Delsarte–Yudin and Cohn–Woo three-point bounds for 45 particles on the sphere S³ with the Gaussian core exp(−4r²)

N = 45 classical particles lie on the unit sphere in ℝ⁴, and r is the chord between two. The energy E sums exp(−4r²) over all 990 pairs, and E₀ is its minimum.

Bounds are rounded outwards (lower ones down, upper ones up). The percentages that pairs and triples leave or close come from the printed bounds, and shares of the slack are rounded so that they add up.

With t = x·y = 1 − r²/2, a pair has f(t) = exp(8t − 8). The zonal polynomials of S³ are P₁ = t, P₂ = (4t² − 1)/3, P₃ = 2t³ − t, P₄ = (16t⁴ − 12t² + 1)/5, P₅ = (16t⁵ − 16t³ + 3t)/3, P₆ = (64t⁶ − 80t⁴ + 24t² − 1)/7, P₇ = 16t⁷ − 24t⁵ + 10t³ − t, … By the addition theorem, each structure factor S_k = 1 + (2/45) Σ_pairs P_k(t) is a sum of squares. For h = Σ c_k P_k,
E = 1012.5 c₀ − 22.5 h(1) + Σ_pairs (f − h) + 22.5 Σ_(k≥1) c_k S_k,
so E₀ ≥ 1012.5 c₀ − 22.5 h(1) if h ≤ f and c₁, c₂, … ≥ 0.

Where should h touch f? The uniform moments are ⟨t^j⟩ = 0, 1/4, 0, 1/8, 0, 5/64, 0, 7/128, … If S₁ to S_m vanished, a particle's 44 partners would have Σ t^j = 45⟨t^j⟩ − 1 = −1, 41/4, −1, 37/8, −1, 161/64, −1, 187/128, … up to j = m. Rule m, the Gauss or Radau quadrature for these sums, puts w partners at each root t of a polynomial. As f's derivatives are nonnegative, its Hermite interpolant there is an h ≤ f. Each has c_k ≥ 0, and proves E₀ ≥ 22.5 Σ w f. The last column is the rule's own 1 + Σ w P_(m+1)(t), which no real configuration can make negative. All entries are calculated from the unrounded t and w.
m | polynomial | t (w) | f(t) | lower bound | S_(m+1)
1 | 44t + 1 | −0.023 (44) | 0.0002797 | 0.2 | −14
2 | (t + 1)(172t − 37) | −1 (8.61), 0.215 (35.39) | 1.125×10⁻⁷, 0.001875 | 1.4 | −15
3 | 160t² + 12t − 37 | −0.520 (21.33), 0.445 (22.67) | 5.242×10⁻⁶, 0.01178 | 6.01 | −7.0
4 | (t + 1)(222t² − 50t − 37) | −1 (2.97), −0.311 (23.65), 0.536 (17.38) | 1.125×10⁻⁷, 2.790×10⁻⁵, 0.02445 | 9.57 | −6.8
5 | 62t³ + 12t² − 27t − 2 | −0.730 (10.05), −0.073 (21.03), 0.609 (12.91) | 9.778×10⁻⁷, 0.0001877, 0.04374 | 12.79 | −3.1
6 | (t + 1)(80t³ − 6t² − 30t + 1) | −1 (1.23), −0.593 (12.71), 0.033 (18.81), 0.635 (11.25) | 1.125×10⁻⁷, 2.921×10⁻⁶, 0.0004376, 0.05383 | 13.809 | −1.4
7 | 48t⁴ + 32t³ − 24t² − 12t + 1 | −0.882 (3.34), −1/2 (12.5), 0.074 (17.38), 0.641 (10.78) | 2.897×10⁻⁷, 6.144×10⁻⁶, 0.0006048, 0.05679 | 14.010 | 3.3
At m = 8, the rule has a root outside (−1, 1). Rule 7 has S₉ = 5.0, S₁₀ = −2.0, S₁₁ = −0.93, S₁₂ = 1.8, S₁₃ = 0.57. Imposing S_k ≥ 0 up to k = 24 gives 14.070.

For an explicit h of degree 7, round the nodes to −0.9, −0.9, −0.5, −0.5, 0.05, 0.05, 0.65, 0.65 (doubled where h is tangent). Calculated unrounded and shown to 6 decimals (or to one digit where that would give 0), f's divided differences are
order 0: 3×10⁻⁷, 3×10⁻⁷, 0.000006, 0.000006, 0.0005, 0.0005, 0.06081, 0.06081
order 1: 0.000002, 0.000015, 0.000049, 0.000899, 0.004004, 0.100516, 0.486481
order 2: 0.000032, 0.000086, 0.001545, 0.005645, 0.160854, 0.643274
order 3: 0.000136, 0.001535, 0.007455, 0.134964, 0.804034
order 4: 0.001474, 0.006232, 0.110877, 0.581799
order 5: 0.005009, 0.067513, 0.409498
order 6: 0.040326, 0.220635
order 7: 0.116329
h = 3×10⁻⁷ + 0.000002(t + 0.9) + 0.000032(t + 0.9)² + 0.000136(t + 0.9)²(t + 0.5) + 0.001474(t + 0.9)²(t + 0.5)² + 0.005009(t + 0.9)²(t + 0.5)²(t − 0.05) + 0.040326(t + 0.9)²(t + 0.5)²(t − 0.05)² + 0.116329(t + 0.9)²(t + 0.5)²(t − 0.05)²(t − 0.65)
= 0.000313 + 0.003509t + 0.005211t² − 0.007002t³ + 0.038234t⁴ + 0.21015t⁵ + 0.2788t⁶ + 0.116329t⁷
= 0.028176 + 0.091126 P₁ + 0.143034 P₂ + 0.152468 P₃ + 0.120854 P₄ + 0.072121 P₅ + 0.030494 P₆ + 0.007271 P₇.
Here f − h = (t + 0.9)²(t + 0.5)²(t − 0.05)²(t − 0.65)² f⁽⁸⁾(ξ)/40320 ≥ 0, h(1) = 0.64554 and E₀ ≥ 14.00.

Could real particles follow rule 7? Call its shells A, B, C, D. The polynomials ℓ_a = Σ ℓ_ak P_k that are 1 on shell a and 0 on the others are 0.0543 − 0.3414 P₁ + 0.2904 P₂ − 0.8998 P₃, 0.3333 − 0.3333 P₁ + 0.5 P₂ + 2 P₃, 0.314 − 0.1752 P₁ − 1.7841 P₂ − 1.6066 P₃, 0.2984 + 0.85 P₁ + 0.9938 P₂ + 0.5065 P₃. Sums of their products would be uniform averages, so a pair in shell c, at t, would carry 45 Σ ℓ_ak ℓ_bk P_k(t)/n_k − ℓ_a(1)δ_bc − ℓ_b(1)δ_ac triangles with the other sides a and b, where n_k = 1, 4, 9, 16 counts harmonics. The table uses the unrounded t and ℓ, and takes each triangle on one of its sides.
ab on c | Gram determinant | count
AA on A | −2.704 | −0.049
AB on A | −1.583 | 0.173
AC on A | −0.446 | −0.387
AD on A | 0.031 | 2.601
BB on A | −0.718 | −0.73
BC on A | 0.032 | 5.417
BD on A | 0.127 | 7.639
CC on A | 0.202 | 11.775
CD on A | −0.278 | 0.578
DD on A | −1.326 | −0.04
BB on B | 0 | 2.188
BC on B | 0.531 | 5.375
BD on B | 0.409 | 4.133
CC on B | 0.734 | 6.08
CD on B | 0.286 | 4.482
DD on B | −0.484 | 0.123
CC on C | 0.985 | 5.248
CD on C | 0.585 | 4.502
DD on C | 0.232 | 2.942
DD on D | 0.293 | 4.903
The count is negative for AA on A, AC on A, BB on A and DD on A. The count is positive, although a negative determinant forbids the triangle, for AB on A, CD on A and DD on B.

For three distinct particles x, y, z let u = x·y, v = x·z, p = y·z − uv and q = (1 − u²)(1 − v²). The zonal polynomials of the azimuths about x become Q₀ = 1, Q₁ = p, Q₂ = (3p² − q)/2, Q₃ = (5p³ − 3pq)/2, Q₄ = (35p⁴ − 30p²q + 3q²)/8, Q₅ = (63p⁵ − 70p³q + 15pq²)/8, … Averaged over triples, M_k[i, j] = 43⟨u^i v^j Q_k⟩ + ⟨u^(i+j) (1 − u²)^k⟩ is positive semidefinite, by the same addition theorem, and the Gram determinant requires q ≥ p². A semidefinite program adds this up to total degree D, and interval arithmetic verifies its bound.
D | moments | nearest shells t (w) with w > 0.06, uncertified | lower bound | seconds
14 | 146 | …, −0.59 (9.1), −0.43 (2), −0.14 (7.2), 0.13 (12.7), 0.64 (10.5) | 14.072 | 3.0
16 | 203 | …, −0.5 (6.8), −0.11 (7.7), 0.13 (11.7), 0.52 (0.7), 0.65 (10) | 14.096 | 9.9

The best of 1000 numerical descents has, numerically, 4 kinds of site (20 + 10 + 10 + 5), with t from −1 to 0.718. Its verified energy gives 14.096 ≤ E₀ ≤ 14.261. Pairs alone leave 1.3% of the upper bound. Triples close 1.0% of that at D = 14 and 13.6% at D = 16, leaving 1.2%.

At D = 16 the gain over pairs (uncertified) falls to 27% without M₁, 45% without M₂, 56% without M₃ and 94% without M₅. It stays above 95% without any one of q ≥ p², M₀ and M₄. These tests don't cover the other constraints. S₁ to S₁₀ are 0, 0.00027, 0, 0.00032, 0, 0.00022, 0.0076, 4.3, 2.4, 0 in the relaxed optimum (where 0 means under 10⁻⁴) and 0, 0, 0.0012, 0.0011, 0.0024, 0.0017, 0.23, 4.6, 1.0, 0.51 in the trial. On the trial, the certificate's slack comes from penalized triangles (71%), the S_k (7%), M₀ (7%), M₃ (6%) and smaller terms (9%).